Relaxation rate of a birth–death process with saturating self-activation

A count n = 0, 1, 2, … rises by one at rate b(n) = 2 + 16n/(n + 3) (inflow + saturating self-activation) and falls by one at rate d(n) = 2n + 0.05n(n − 1)(n − 2) (decay + three-body loss). Bound the generator's gap Δ, with no cut-off on n.

Bounds are rounded outwards (lower ones down, upper ones up), and the constant B in Hardy's inequality is rounded up. Percentages come from the printed bounds.

For any observable f, the differences f(n+1) − f(n) decay under a tridiagonal matrix whose row n is −d(n), a(n) = b(n) + d(n+1), −b(n+1). Constants drop out, so its lowest level is Δ. A positive trial vector with successive ratios v(n) gives Chen's Barta-type bound Δ ≥ inf κ(n), κ = a(n) − d(n)/v(n−1) − b(n+1)v(n).
With v = 1, κ = (3n⁴ + 18n³ + 55n² + 244n − 480)/[20(n + 3)(n + 4)], and runs −2, −0.4, 0.7, 123/70, 103/35, 13/3, …. Its least value is at n = 0, and gives no bound.

From π(n+1)/π(n) = b(n)/d(n+1), the equilibrium π runs 0.085, 0.085, 0.127, 0.170, 0.184, 0.158, 0.105, 0.054, 0.022, 0.0069, …, with median 4. Hardy's inequality gives Δ ≥ 1/(4B), where B is the largest product of a tail's probability and the resistance Σ1/(πb) between it and the median. From the unrounded π, the largest on each side are 0.08484 × 9.383 for n ≤ 0 and 0.1909 × 1.014 for n ≥ 6. So Δ ≥ 1/(4 × 0.797) ≥ 0.313.

To force κ ≥ x, take p(n) = b(n+1)v(n) from the pivots p(n) = a(n) − x − b(n)d(n)/p(n−1):
n | b | d | a | p at x = 1.27, rounded down | at 1.28, up
0 | 2 | 0 | 4 | 2.73 | 2.72
1 | 6 | 2 | 10 | 4.33 | 4.31
2 | 8.4 | 4 | 14.7 | 5.67 | 5.63
3 | 10 | 6.3 | 19.2 | 6.81 | 6.73
4 | 78/7 | 9.2 | 169/7 | 7.81 | 7.64
5 | 12 | 13 | 30 | 8.75 | 8.31
6 | 38/3 | 18 | 223/6 | 9.83 | 8.45
7 | 13.2 | 24.5 | 46 | 11.8 | 6.45
8 | 150/11 | 32.8 | 3126/55 | 17.6 | −13.7
9 | 14 | 43.2 | 70 | – | –
As p(8) ≥ b(9), continue with v = 1. Then κ(9 + j) − 1.27 ≥ (15j⁴ + 630j³ + 9868j² + 68605j + 175068)/[100(j + 12)(j + 13)] ≥ 0, so Δ ≥ 1.27. The pivot −13.7 shows that a finite block has a level at or below 1.28, so Δ ≤ 1.28.

The same two tests, with x optimized:
pivots kept | tail v | Δ ≥ | Δ ≤ | width over the best upper bound | seconds
2 | 1 | none | 2.42 | – | 0.1
3 | 1 | none | 1.84 | – | 0.1
5 | 1 | 0.996 | 1.42 | 33% | 0.1
7 | 1 | 1.252 | 1.300 | 3.8% | 0.1
9 | 1 | 1.2737 | 1.2768 | 0.24% | 0.1
10 | 1 | 1.27460 | 1.27517 | 0.045% | 0.1
12 | 1 | 1.27476 | 1.27478 | 0.0016% | 0.1

So 1.27476 ≤ Δ ≤ 1.27478, a width of 0.0016% of the upper bound. Hardy reaches 25% of that bound. The test function n has ⟨b⟩/Var n ≈ 9.88/4.35, about 1.78 times that bound (uncertified).